Temple and Schur bounds for V₄ as a triangle with a dangling site

All 4 sites are V⁴⁺ (s = 1/2). H = Σ J Sᵢ·Sⱼ over 4 bonds (model values, cm⁻¹):
J = 200 on 3–4
J = 130 on 1–3
J = 110 on 2–3
J = 100 on 1–2
Bound E(S), the lowest energy of total spin S, and find the ground state's spin.

Bounds are rounded outwards (lower ones down, upper ones up), and the squared elements w and the terms of Schur's sum are rounded up. Errors and differences come from the printed numbers.

With S(…) summing spins, H is H₀ = 100 S₁·S₂ + 130 S(1,2,4)·S₃ plus V = −20 S₂·S₃ + 70 S₃·S₄. If S(1,2) and S(1,2,4) have spins a and b, H₀ has Kambe's levels ε = 50 a(a+1) − 65 b(b+1) + 65 S(S+1) − 123.75. Piece by piece,
  −20 S₂·S₃ ≥ −20×(1/2)×(1/2) = −5
  70 S₃·S₄ ≥ −70×(1/2)×(1/2 + 1) = −52.5
So V ≥ −5 − 52.5 = −57.5.

By Weyl, a sector's nth level is at least its nth ε − 57.5; ρ is this bound for n = 2. Its first Kambe state has ⟨H⟩ = η ≥ E, where each bond of V adds J × projection factors × the dot product of the groups it joins. V's squared elements w to other states follow from 6j symbols, and only nonzero ones are listed. Temple gives E ≥ η − Σw/(ρ − η) if η < ρ. The Schur complement gives E ≥ L if L < ρ and Σ w/(ε − 57.5 − L) ≤ η − L.

S = 1, 3 multiplets: (a, b) = (1, 3/2) at ε = −137.5, (0, 1/2) at −42.5, (1, 1/2) at 57.5.
  η = −137.5 − 20×(1/3)×(−5/4) + 70×(1/3)×(−5/4) = −475/3, between −158.334 and −158.333, and ρ = −100.
  To (0, 1/2) at −42.5: w = 20²×1/6 < 66.67
  To (1, 1/2) at 57.5: w = (−20 − 2×70)²×1/18 < 1423
  Temple: E ≥ −158.334 − 1489.67/58.333 ≥ −183.88.
  Schur: L = −167.8 works, as 66.67/67.8 + 1423/167.8 ≤ 0.984 + 8.481 = 9.465 ≤ 9.466.

S = 0, 2 multiplets: (a, b) = (0, 1/2) at ε = −172.5, (1, 1/2) at −72.5.
  η = −172.5 + 0 + 70×(−3/4) = −225, and ρ = −130.
  To (1, 1/2) at −72.5: w = 20²×3/16 = 75
  Temple: E ≥ −225 − 75/95 ≥ −225.79.
  Schur: L = −225.79 works, as 75/95.79 ≤ 0.783 ≤ 0.79.

Diagonalization certifies −165.405 ≤ E(1) ≤ −165.404. Errors from that upper end, relative to η − E ≈ −158.333 + 165.404 = 7.071, with Schur and Ritz keeping the lowest Kambe states exactly:
  Weyl: ≥ −195 (419%)
  Temple: ≥ −183.88 (261%)
  1 state: ≥ −167.8 (34%), ≤ −158.333 (100%)
  2 states: ≥ −167.24 (26%), ≤ −158.83 (93%)
Second-order perturbation theory, −158.333 − 66.67/95 − 1423/195 ≈ −166.33, is too low by 13% of η − E.

For other spins Weyl gives E(2) ≥ 65 from (1, 3/2). So S = 0 is lowest, by between −165.405 + 225 = 59.595 and −165.404 + 225.79 = 60.386 cm⁻¹.